²¹Ne in the p1/2–s1/2–d5/2 shell model with pairing and quadrupole forces, spin 7/2

²¹Ne is modelled as four protons and five neutrons outside an inert ¹²C core, in the finite basis of the orbits 0p1/2, 1s1/2 and 0d5/2 at ε = 0, 3.1 and 3.9 MeV. They interact only through isovector pairing of time-reversed states, with G = 1 MeV (so that a J = 0 pair in one orbit gains (j + ½)G), and the force −0.4 MeV·(r₁r₂/b²)² P₂(cos θ₁₂) between distinct nucleons, for oscillator orbitals of length b. Bound E, the lowest of the 1,140 levels with spin I = 7/2 and either parity.

Bounds are rounded outwards (lower ones down, upper ones up). Gaps come from the printed numbers, and each set of other percentages is rounded to sum to 100%.

Diagonal elements of the interaction V, in MeV:
p1/2–p1/2, J = 0, 1: −1.00, 0
p1/2–s1/2, J = 0, 1: 0, 0 (T = 0) and 0, 0 (T = 1)
p1/2–d5/2, J = 2, 3: 0, 0 (T = 0) and 0, 0 (T = 1)
s1/2–s1/2, J = 0, 1: −1.00, 0
s1/2–d5/2, J = 2, 3: 0.16, −0.80 (T = 0) and −0.16, 0.80 (T = 1)
d5/2–d5/2, J = 0…5: −4.12, −0.74, −0.11, 0.46, 0.56, −0.40
Between J = 0 pairs in p1/2, s1/2, d5/2, V ≈ [−1.00, −1.00, −1.73; −1.00, −1.00, −3.12; −1.73, −3.12, −4.12].

Average over all determinants of protons (p1/2)² (s1/2)², neutrons (p1/2)² (s1/2)² (d5/2)¹. Pair counts times means of the unrounded V, isospin 0 then 1, are 3·0 + 3·(−1.000) for p1/2–p1/2, 3·0 + 3·(−1.000) for s1/2–s1/2 and 1·(−0.400) + 3·0.400 for s1/2–d5/2, with a mean of 0 for the other 20 pairs. With Σε = 16.3, this centroid, taken without regard to spin, is 11.10.

H is the sum over 36 pairs of V + (ε₁ + ε₂)/8, whose lowest eigenvalues, with their (J, T), are at least −5.937 (0⁺, 1), −0.603 (3⁺, 0), −0.477 (1⁺, 0) and −0.195 (0⁺, 1). So E ≥ 36·(−5.937) ≥ −213.74. By Sasaki's bound one pair state holds at most (9 − 1)/2 = 4 pairs, so filling the multiplets gives E ≥ 12·(−5.937) + 24·(−0.603) ≥ −85.72.

Minimizing ⟨H⟩ over two-body density matrices that obey necessary conditions gives a lower bound. Coupled to good angular momentum, the matrix has 30 entries, with ⟨I²⟩ = 63/4 (which fixes the spin only on average) and ⟨T²⟩ ≥ 3/4. D, Q and G require ⟨O†O⟩ ≥ 0 for O = aa, a†a† and a†a, and T1 and T2 require ⟨O†O + OO†⟩ ≥ 0 for a†a†a† and a†a†a, in blocks labelled by the rank, parity and isospin of O. Where a row's optimum clearly violates a block not yet imposed, one is named.
conditions | blocks, largest size | E ≥ | gap | violated eigenvalue | time
D | 16, 3 | −126.89 | 2170% | G(1⁺, 0): −4.1 | 20 ms
DQ | 32, 3 | −126.49 | 2163% | G(1⁺, 0): −3.5 | 30 ms
DG | 36, 3 | −5.94 | 180% | Q(1⁺, 0): −0.032 | 30 ms
DQG | 52, 3 | −5.94 | 180% | T2(1/2⁺, 1/2): −0.17 | 40 ms
+T1 | 75, 8 | −5.49 | 173% | T2(1/2⁺, 1/2): −0.15 | 70 ms
+T2 | 102, 24 | −0.27 | 87% | – | 0.2 s
From above, diagonalization in the better parity sector (1,883 states, 0.1 s) gives 5.02. So −0.27 ≤ E ≤ 5.02 MeV, with the lower bound from the +T2 row, whose own certificate isn't printed. Gaps to that upper bound are shares of 6.08 MeV, the trial state's gain below the centroid.

In the trial state, the DQG certificate's squares make up its gap of 10.96 MeV (G 87%, D 13%, Q under 1%). Of its 20 G blocks, these matter most. Listed, from unrounded values, are the lowest eigenvalue at the DQ optimum, the MeV lost if the block is dropped, its squares' value in the trial state, and the main transitions in its leading square.
block | eigenvalue | loss | value | transitions
(1⁺, 0) | −3.50 | 5.0 | 2.09 | 51% s1/2→s1/2, 34% d5/2→d5/2, 15% p1/2→p1/2
(3⁺, 0) | −1.95 | 4.9 | 2.71 | 45% d5/2→s1/2, 31% s1/2→d5/2, 24% d5/2→d5/2
(3⁻, 0) | −1.91 | 1.3 | 0.53 | 82% d5/2→p1/2, 18% p1/2→d5/2
(2⁻, 0) | −1.91 | 1.3 | 0.40 | 84% d5/2→p1/2, 16% p1/2→d5/2
(0⁻, 0) | −3.43 | 0.85 | 0.07 | 89% s1/2→p1/2, 11% p1/2→s1/2
(2⁺, 0) | −1.95 | 0.79 | 0.76 | 57% d5/2→s1/2, 43% s1/2→d5/2
(1⁻, 0) | −3.43 | 0.58 | 0.13 | 87% s1/2→p1/2, 13% p1/2→s1/2
(0⁺, 1) | −1.02 | 0.37 | 0.65 | 72% d5/2→d5/2, 28% s1/2→s1/2

The orbits' occupations (uncertified), and the number of pairs in the fullest J = 0 isotriplet:
optimum | p1/2 | s1/2 | d5/2 | pairs
DQ | 1.92 | 2.00 | 5.08 | 24.42
DQG | 3.11 | 1.84 | 4.04 | 3.42
+T1 | 3.43 | 1.57 | 4.00 | 3.27
+T2 | 3.69 | 1.98 | 3.33 | 3.04
diagonalization | 3.82 | 1.68 | 3.50 | 2.92

With ⟨H⟩ ≤ 5.02 added, the last rung proves that the lowest state has, on average, 1.85 to 4.00 nucleons in p1/2, 0.05 to 3.76 in s1/2 and 1.53 to 6.04 in d5/2. So s1/2 holds at least 0.24 fewer than the 4 of simple filling.